A wire network of four cells at flux 1/2 per square

· 1 1 · ·
· 1 2 · ·
1 1 1 3 4
1 1 1 1 ·

Equal digits mark the unit squares of one cell, and thin wires follow the cells' outlines. With f = 1/2 flux quanta per square, bound the lowest eigenvalue λ of (−i d/ds − a)², where a is the vector potential along a wire and junctions are Kirchhoff. In a superconductor, λ sets the Little–Parks shift of Tc.

Bounds are rounded outwards (lower ones down, upper ones up). Percentages come from the printed bounds.

From the picture's lower left corner, the junctions are at A(3, 3), B(3, 2), C(4, 2), D(4, 1). A ring of length P whose flux is δ from an integer costs at least (2πδ/P)². Share out each wire's kinetic energy among rings:

cells enclosed | wires | P | flux | level | share | share×level ≥
2 | AB AB′ | 4 | 1/2 | π²/16 | 1/4 | 0.1542
3 | BC BD CD | 4 | 1/2 | π²/16 | 1/4 | 0.1542
4 | CD CD′ | 4 | 1/2 | π²/16 | 1/4 | 0.1542
1, 2 | AB AD BD | 16 | 11/2 | π²/256 | 3/4 | 0.0289
1, 3 | AB′ AD BC CD | 18 | 11/2 | π²/324 | 1/4 | 0.0076

No wire's shares may exceed 1 in all, and each wire collects share×level from every ring through it. The phase θ is for later.

wire | cells beside it | ℓ | θ = 2πf∫x dy | share used | cost per probability
AB | 2 | 1 | −3π | 1 | 0.1542 + 0.0289 = 0.1831
AB′ | 1, 2 | 3 | −2π | 1/2 | 0.1542 + 0.0076 = 0.1618
AD | 1 | 13 | 5π | 1 | 0.0289 + 0.0076 = 0.0365
BC | 3 | 1 | 0 | 1/2 | 0.1542 + 0.0076 = 0.1618
BD | 1, 3 | 2 | −3π | 1 | 0.1542 + 0.0289 = 0.1831
CD | 3, 4 | 1 | −4π | 3/4 | 0.1542 + 0.1542 + 0.0076 = 0.3160
CD′ | 4 | 3 | −5π | 1/4 | 0.1542

The cheapest wire bounds the whole, so λ ≥ 0.0365, set by AD. From above, London's trial state has constant modulus. If its phase winds (5, 0, 1, 0) times around the cells, its loop currents 2πj obey Kirchhoff's equations, with lengths as resistances and winding − flux as the source:

18j₁ − 3j₂ − 2j₃ = 5 − 5
−3j₁ + 4j₂ = −1/2
−2j₁ + 4j₃ − j₄ = 1 − 1/2
−j₃ + 4j₄ = −1/2

Thus j ≈ (−0.0119, −0.1339, 0.0936, −0.1016), and Σj×(right side) ≈ 0.1646. Times 4π², over the total length 24, this gives λ ≤ 0.2708. The windings (6, 0, 0, 1) give the next-lowest value, 0.2876.

Solving on each wire gives an exact count. The levels below k² number Σ⌊kℓ/π⌋ plus the negative pivots of the Hermitian matrix with diagonal Σ cot kℓ and off-diagonals −Σexp(iθ)/sin kℓ.

Here every kℓ is below π, so only the pivots count.

k | pivots, A to D | count
0.2168 | 2.87, 9.42, 8.10, 0.019 | 0
0.2169 | 2.85, 9.40, 8.09, −0.065 | 1

The count gives 0.047002 ≤ λ ≤ 0.047046. The rings reach 78% of that upper bound, and London's exceeds it by 476%.

The three methods at this and other fields:

flux f | rings' bound, best shares | λ | London's bound | windings
1/20 | 0.0110 | 0.0225 to 0.0226 | 0.0245 | (1, 0, 0, 0)
1/10 | 0.00782 | 0.0154 to 0.0155 | 0.0174 | (1, 0, 0, 0)
1/5 | 0.0210 | 0.0392 to 0.0393 | 0.0694 | (2, 0, 0, 0)
3/10 | 0.0227 | 0.0455 to 0.0456 | 0.156 | (3, 0, 0, 0)
2/5 | 0.0243 | 0.0465 to 0.0466 | 0.242 | (4, 0, 1, 0)
1/2 | 0.0380 | 0.047002 to 0.047046 | 0.271 | (5, 0, 1, 0)